Pairing of 15 active spin-½ atoms in shells of a circular trap: quasi-spin bounds

The model keeps four levels at ε = 0, 1, 2, 3 (in model units), with room for 1, 2, 3, 4 time-reversed pairs. Of the 15 spin-½ atoms, one in level 3 stays unpaired (seniority 1), and its fixed energy 2 is left out. With p_j pairs in level j, and S₊ = Σ S_j₊ creating a pair in any state,
H = 2 p₂ + 4 p₃ + 6 p₄ − G S₊S₋, G = 1.5.
Bound the lowest energy E in this sector.

Bounds are rounded outwards (lower ones down, upper ones up), and the terms that go into them to the safe side. Gaps come from the printed numbers, unless stated otherwise.

Blocking leaves Ω = 1, 2, 2, 4 places for 7 pairs. The levels are quasi-spins 1/2, 1, 1, 2, with S_j₊S_j₋ = p_j(Ω_j − p_j + 1). The Fermi sea p = (1, 2, 2, 2) gives E ≤ 24 − 1.5·(1·1 + 2·1 + 2·1 + 2·3) = 7.5. The total quasi-spin is ≤ 9/2, so its Casimir gives S₊S₋ ≤ 7·3 = 21 and E ≥ 24 − 1.5·21 = −7.5. The state φ that attains 21 fills each level to 7/9, and has energy (7/9)·36 − 31.5 ≤ −3.50.

Cauchy–Schwarz. Here the hole ordering S₊S₋ = S₋S₊ + 5 does better. With weights w = 0.09, 0.2, 0.23, 0.48 of sum 1, S₋S₊ ≤ Σ S_j₋S_j₊/w_j, so H ≥ Σ f_j(p_j) − 7.5 with convex f_j:
f₁ = −(1.5/0.09)(p + 1)(1 − p), increments 16.67
f₂ = 2 p − (1.5/0.2)(p + 1)(2 − p), increments 2.00, 17.00
f₃ = 4 p − (1.5/0.23)(p + 1)(2 − p), increments 4.00, 17.04
f₄ = 6 p − (1.5/0.48)(p + 1)(4 − p), increments −0.25, 6.00, 12.25, 18.50
The 7 smallest increments end at 17.00 (next: 17.04) and give p = (1, 2, 1, 3), so E ≥ 0 + 4 − 9.044 + 5.5 − 7.5 ≥ −7.05.

Schur complement. The state φ draws 7 of 9 places without replacement, so its energy variance is (7·2/8)·[184/9 − (36/9)²] ≤ 7.778. Orthogonal to φ the quasi-spin is ≤ 7/2, so S₊S₋ ≤ 6·2 and H ≥ 24 − 1.5·12 = 6. The lower root of (−3.5 − E)(6 − E) = 7.778 gives E ≥ −4.259.

Two-level pieces. Write H as a sum of three pieces, each with one step of the spectrum and a share of G, so that E is at least the sum of their minima. With q pairs above level k, a piece is tridiagonal in q, for two quasi-spins that Perron–Frobenius makes maximal.
k | piece | quasi-spins | q | lowest ≥
1 | 2 q − 0.27 S₊S₋ | 1/2, 4 | 6 to 7 | 6.588
2 | 2 q − 0.555 S₊S₋ | 3/2, 3 | 4 to 6 | −2.601
3 | 2 q − 0.675 S₊S₋ | 5/2, 2 | 2 to 4 | −8.242
Piece 1 has diagonal (6.87, 10.22) and off-diagonal −0.27·(√14). Shifted by −6.588, its pivots are 0.282, 0.013 > 0.
Piece 2 has diagonal (−0.325, 2.23, 7.005) and off-diagonal −0.555·(√30, √24). Shifted by 2.601, its pivots are 2.28, 0.771, 0.017 > 0.
Piece 3 has diagonal (−3.425, −3.45, −0.775) and off-diagonal −0.675·(√30, √32). Shifted by 8.242, its pivots are 4.82, 1.95, 0.0069 > 0.
Summing all three, E ≥ −4.255.

Barta. No off-diagonal element of H is positive, so E is at least the least local energy Hψ/ψ of any ψ > 0. With the amplitude Π x_j^p_j on each placement of the 7 pairs, Hψ/ψ = Σ 2ε_j p_j − G[7 + (Σ p_j/x_j)(Σ (Ω_j − p_j) x_j)]. For x = 1, 0.8865, 0.7743, 0.6621, the five lowest of the 9 fillings p and the highest are
(1, 2, 2, 2): 24 − 1.5·(7 + 8.8598·1.3242) ≥ −4.099
(1, 2, 0, 4): 28 − 1.5·(7 + 9.2975·1.5486) ≥ −4.098
(0, 1, 2, 4): 34 − 1.5·(7 + 9.7524·1.8865) ≥ −4.097
(1, 0, 2, 4): 32 − 1.5·(7 + 9.624362·1.773) ≥ −4.096
(1, 1, 1, 4): 30 − 1.5·(7 + 9.461·1.6608) ≥ −4.070
(0, 2, 2, 3): 30 − 1.5·(7 + 9.3701·1.6621) ≥ −3.862
So E ≥ −4.099.

The projected BCS state (S₁₊ + 0.88 S₂₊ + 0.77 S₃₊ + 0.66 S₄₊)⁷|blocked⟩/7! has a squared norm of about 0.870, the t⁷ coefficient of (1 + t) (1 + 0.7744 t)² (1 + 0.5929 t)² (1 + 0.4356 t)⁴. It has ⟨p⟩ ≈ 0.868, 1.67, 1.57, 2.89 and, from unrounded values, Σ 2ε_j⟨p_j⟩ ≤ 26.97984 and ⟨S₊S₋⟩ ≥ 20.678226, so E ≤ 26.97984 − 1.5·20.678226 ≤ −4.0374. Barta's least and greatest local energies Hψ/ψ for a converged ψ > 0 (9 components, 10 ms) give −4.0378 ≤ E ≤ −4.0377, with ⟨p⟩ ≈ 0.869, 1.67, 1.57, 2.89. That upper bound is a gain of 11.5377 on the sea, of which this projected state misses 0.0026%.

The column G = 1.5 gives the gap from each lower bound above to −4.0377, as a share of that gain. The other two use their own gains, and retuned, unrounded bounds.
method | G = 0.375 | G = 1.5 | G = 6 | time
Casimir | 159% | 30% | 6.9% | <1 ms
Cauchy–Schwarz | 13% | 26% | 21% | 40 ms
Schur | 98% | 1.9% | 0.024% | <1 ms
two-level pieces | 19% | 1.9% | 0.12% | 30 ms
Barta | 6.7% | 0.53% | 0.032% | 10 ms